The hyperfine ground state of a colour centre with 25 nuclei

A spin 1, S₁, has H = Σ A S₁·I (model values, MHz) with 1 × ¹⁵N (I = 1/2, A = 60), 3 × ¹³C (I = 1/2, A = 50), 6 × ¹³C (I = 1/2, A = 40), 1 × ¹³C (I = 1/2, A = 24), 3 × ¹³C (I = 1/2, A = 10), 3 × ¹³C (I = 1/2, A = 8), 6 × ¹³C (I = 1/2, A = 3) and 2 × ¹³C (I = 1/2, A = −20). Bound the lowest energy E₀.

Bounds are rounded outwards (lower ones down, upper ones up), term by term in the sums for δ. Errors come from the printed bounds.

E₀ is at least the sum of the minima of H's parts, and for spins a ≤ b a dot product lies between −a(b+1) and ab. Nucleus by nucleus, E₀ ≥ −60×(1/2)×(1 + 1) − 3×50×(1/2)×(1 + 1) − 6×40×(1/2)×(1 + 1) − 24×(1/2)×(1 + 1) − 3×10×(1/2)×(1 + 1) − 3×8×(1/2)×(1 + 1) − 6×3×(1/2)×(1 + 1) − 2×20×1×(1/2) = −566.

Call the groups' total spins S₂ to S₉. A star of bonds has no sign problem, so by Perron–Frobenius the ground state has each at its largest size, K = 1/2 for S₂, 3×1/2 = 3/2 for S₃, 6×1/2 = 3 for S₄, 1/2 for S₅, 3×1/2 = 3/2 for S₆, 3×1/2 = 3/2 for S₇, 6×1/2 = 3 for S₈ and 2×1/2 = 1 for S₉. Lieb–Mattis gives its total spin, S = |1/2 + 3/2 + 3 + 1/2 + 3/2 + 3/2 + 3 − 1 − 1| = 19/2. The collinear state gives E₀ ≤ −1×(60×1/2 + 50×3/2 + 40×3 + 24×1/2 + 10×3/2 + 8×3/2 + 3×3 + 20×1) = −293, and group by group E₀ ≥ −60×(1/2)×(1 + 1) − 50×1×(3/2 + 1) − 40×1×(3 + 1) − 24×(1/2)×(1 + 1) − 10×1×(3/2 + 1) − 8×1×(3/2 + 1) − 3×1×(3 + 1) − 20×1×1 = −446.

Slice the couplings into nested layers, each with one coupling to a sum of spins S(…):
  10 S₁·S₂ ≥ −10×(1/2)×(1 + 1) = −10
  10 S₁·S(2,3) ≥ −10×1×(2 + 1) = −30
  16 S₁·S(2,3,4) ≥ −16×1×(5 + 1) = −96
  14 S₁·S(2,3,4,5) ≥ −14×1×(11/2 + 1) = −91
  2 S₁·S(2…6) ≥ −2×1×(7 + 1) = −16
  5 S₁·S(2…7) ≥ −5×1×(17/2 + 1) = −47.5
  3 S₁·S(2…8) ≥ −3×1×(23/2 + 1) = −37.5
  −20 S₁·S₉ ≥ −20×1×1 = −20
So E₀ ≥ −348.

The negative couplings give at least −20, and the positive ones can be treated better. Split S₁ into 2 spins 1/2, and minimize each alone. For spin 1/2 and A > 0 the ground state has every group up and the central spin down, mixed with single flip-flops. Its energy is −ΣAK/2 − δ, where the secular equation reads δ = Σ A²K/(2ΣAK + 2δ − A). Here 2ΣAK = 546 and A²K = 60²×1/2 = 1800, 50²×3/2 = 3750, 40²×3 = 4800, 24²×1/2 = 288, 10²×3/2 = 150, 8²×3/2 = 96, 3²×3 = 27. The right side falls with δ, so upper and lower bounds alternate, starting from half the largest A:
  δ ≤ 30 gives δ ≥ 1800/546 + 3750/556 + 4800/566 + 288/582 + 150/596 + 96/598 + 27/603 ≥ 3.29 + 6.74 + 8.48 + 0.49 + 0.25 + 0.16 + 0.04 = 19.45
  δ ≥ 19.45 gives δ ≤ 1800/524.9 + 3750/534.9 + 4800/544.9 + 288/560.9 + 150/574.9 + 96/576.9 + 27/581.9 ≤ 3.43 + 7.02 + 8.81 + 0.52 + 0.27 + 0.17 + 0.05 = 20.27
  δ ≤ 20.27 gives δ ≥ 1800/526.54 + 3750/536.54 + 4800/546.54 + 288/562.54 + 150/576.54 + 96/578.54 + 27/583.54 ≥ 3.418 + 6.989 + 8.782 + 0.511 + 0.26 + 0.165 + 0.046 = 20.171
  δ ≥ 20.171 gives δ ≤ 1800/526.342 + 3750/536.342 + 4800/546.342 + 288/562.342 + 150/576.342 + 96/578.342 + 27/583.342 ≤ 3.42 + 6.992 + 8.786 + 0.513 + 0.261 + 0.166 + 0.047 = 20.185
So E₀ ≥ −20 − 2×(546/4 + 20.185) = −333.37.

From above, couple spins of sizes a and b to c (a ⊗ b → c), step by step. In a coupled state Sᵢ acts as gᵢS(X) (projection theorem), with g = 1 at first. Joining X to Y adds the energy G times the product S(X)·S(Y), where G = Σ A gᵢgⱼ over the bonds between them:
  Align S(2,3,4,5) to 11/2: g = 1/11 for spin 1/2, 3/11 for spin 3/2 and 6/11 for spin 3.
  Align S(7,8) to 9/2: g = 1/3 for spin 3/2 and 2/3 for spin 3.
  S₁ with S(2,3,4,5), 1 ⊗ 11/2 → 9/2: product (24.75 − 2 − 35.75)/2 = −6.5, G = 60×(1/11) + 50×(3/11) + 40×(6/11) + 24×(1/11) = 474/11, energy −3081/11; g scales by (2 − 6.5)/24.75 = −2/11 and 13/11.
  S(1…5) with S₆, 9/2 ⊗ 3/2 → 6: product (42 − 24.75 − 3.75)/2 = 6.75, G = 10×(−2/11) = −20/11, energy −135/11; g scales by (24.75 + 6.75)/42 = 3/4 and 1/4.
  S(1…6) with S₉, 6 ⊗ 1 → 5: product (30 − 42 − 2)/2 = −7, G = −20×(−3/22) = 30/11, energy −210/11; g scales by (42 − 7)/30 = 7/6 and −1/6.
  S(1…6,9) with S(7,8), 5 ⊗ 9/2 → 19/2: product (99.75 − 30 − 24.75)/2 = 22.5, G = 8×(−7/44)×(1/3) + 3×(−7/44)×(2/3) = −49/66, energy −735/44.
So E₀ ≤ −3081/11 − 135/11 − 210/11 − 735/44 = −14439/44, with S = 19/2.

Diagonalizing 385 states certifies −332.45 ≤ E₀ ≤ −332.44 MHz. Measured from the upper end, and relative to the 39.44 that it gains below the collinear state, the errors are 592% for nuclei, 288% for groups, 39% for layers, 2.4% for δ and 11% for the coupled state. At total Sᶻ = 19/2, ⟨Sᶻ⟩ ≈ −0.840 for S₁, 0.465 for S₂, 1.415 for S₃, 2.870 for S₄, 0.488 for S₅, 1.489 for S₆, 1.492 for S₇, 2.997 for S₈ and −0.875 for S₉, which add up to it apart from rounding.